Relaxation of a shock in a biased exclusion process with up to 2 particles a site

A particle hops from a site with a to a neighbour with b at rate u(a)v(b) times 25/26 to the right and 1/26 to the left, where u(1…2) = 3, 2 and v(0…1) = 4, 3. Detailed balance makes minus the generator similar to a symmetric H = Σhᵢ on the infinite chain. Bound Δ, the infimum of its positive spectrum over finite changes to the empty chain, the full chain and the kink that is empty on the left and full on the right.

All bounds are rounded outwards (lower ones down, upper ones up). The percentage width comes from the printed bounds, as does the percentage after “more than”, which is rounded up.

By occupations, minus the generator has these nonzero blocks on one bond:
01 10: [[6,−6], [−150,150]]/13, eigenvalues 0, 12
02 11 20: [[8,−8,0], [−225,234,−9], [0,−200,200]]/26, characteristic polynomial x(169x² − 2873x + 11668), eigenvalues 0, 6.71, 10.3
12 21: [[3,−3], [−75,75]]/13, eigenvalues 0, 6
The largest eigenvalue of any block is at most 12. The slowest blocks on two bonds are
001 010 100: [[6,−6,0], [−150,156,−6], [0,−150,150]]/13, eigenvalues 0, 126/13, 186/13
002 011 020 101 110 200: [[8,−8,0,0,0,0], [−225,246,−9,−12,0,0], [0,−200,208,0,−8,0], [0,−300,0,312,−12,0], [0,0,−225,−300,534,−9], [0,0,0,0,−200,200]]/26, eigenvalues 0, 6.45, 7.53, 9.46, 13.0, …
012 021 102 111 120 201 210: [[18,−6,−12,0,0,0,0], [−150,158,0,−8,0,0,0], [−300,0,308,−8,0,0,0], [0,−225,−225,468,−9,−9,0], [0,0,0,−200,206,0,−6], [0,0,0,−200,0,212,−12], [0,0,0,0,−150,−300,450]]/26, eigenvalues 0, 6.01, 7.05, 7.98, 11.9, …
022 112 121 202 211 220: [[8,−8,0,0,0,0], [−225,240,−6,−9,0,0], [0,−150,156,0,−6,0], [0,−200,0,208,−8,0], [0,0,−150,−225,384,−9], [0,0,0,0,−200,200]]/26, eigenvalues 0, 5.31, 7.04, 7.47, 10.6, …
122 212 221: [[3,−3,0], [−75,78,−3], [0,−75,75]]/13, eigenvalues 0, 63/13, 93/13

Upper bounds. A lone particle or hole has the band w(1 − (5/13)cos k), with w = 12 or 6, so Δ ≤ 48/13. A kink's sector has exactly one zero mode, so by min–max the second level of any truncation is at least Δ. The configurations …00122…, …001022…, …002122…, …0010022…, …0011122…, …0022122… give [[18,−12,−6,0,0,0], [−300,320,0,−12,−8,0], [−150,0,164,0,−8,−6], [0,−300,0,320,0,0], [0,−225,−225,0,486,0], [0,0,−150,0,0,164]]/26, whose lowest level is about 0.00346 and whose second is at most 5.20. A droplet, a few particles in the empty chain or holes in the full one, has no zero mode, so its first level counts. It is taken up to translation, at k = 0. Keeping more and more configurations:
sector of | configurations kept | Δ ≤ | seconds, including any abandoned larger truncations
…0022… | 5, 19, 147 | 6.07, 4.42, 3.88 | 0.7
…00122… | 6, 22, 164 | 5.20, 4.25, 3.86 | 0.7
…00200… | 3, 5, 9, 15, 31 | 7.16, 7.15, 7.15, 7.15, 7.15 | 0.05
…002100… | 8, 19, 53, 134, 526 | 7.59, 7.56, 7.56, 7.56, 7.56 | 1
…22022… | 3, 5, 9, 15, 31 | 6.58, 6.53, 6.53, 6.53, 6.53 | 0.05
…220122… | 8, 19, 53, 134, 526 | 7.27, 7.26, 7.26, 7.26, 7.26 | 1

Lower bounds. Let εₘ be the least nonzero level of m consecutive terms with open ends. Terms more than 1 apart commute, so their products are ≥ 0, and ‖h‖ ≤ 12. Squaring the block and adding its translates, as Knabe did, then gives Δ ≥ (mεₘ − 12)/(m − 1). Gosset and Mozgunov's weights j(m + 1 − j) on the terms give (28/27)(ε₆ − 9/7) at m = 6. More flexibly, a semidefinite program makes Σᵢⱼhᵢhⱼ/(m − |i − j|) − γΣhᵢ/m + Y⊗1 − 1⊗Y ≥ 0 on the block, where Y acts on the excited states of m − 1 terms, within each class of strings that they connect. Over all translates Y cancels and only distant products are missing, so H² ≥ γH and Δ ≥ γ.
m | largest matrix | εₘ ≥ | particles in it | Knabe | Gosset–Mozgunov | unknowns in Y | γ | seconds
2 | 7 | 63/13 | 5 | none | none | 5 | 3.69230 | 0.04
3 | 19 | 4.368 | 7 | 0.552 | 16/15 | – | not run | 0.01
4 | 51 | 4.133 | 9 | 1.51 | 2.06 | – | not run | 0.02
5 | 141 | 4.001 | 11 | 2.00 | 2.50 | – | not run | 0.06
6 | 393 | 3.920 | 13 | 2.304 | 2.73 | – | not run | 0.4

At m = 2, setting Y = 0 costs under 0.1% of γ.

So 3.69230 ≤ Δ ≤ 48/13, a width of under 0.001% of the upper bound. No kink or droplet has a positive level more than 0.00021% below the lower of the lone particle's and hole's bands.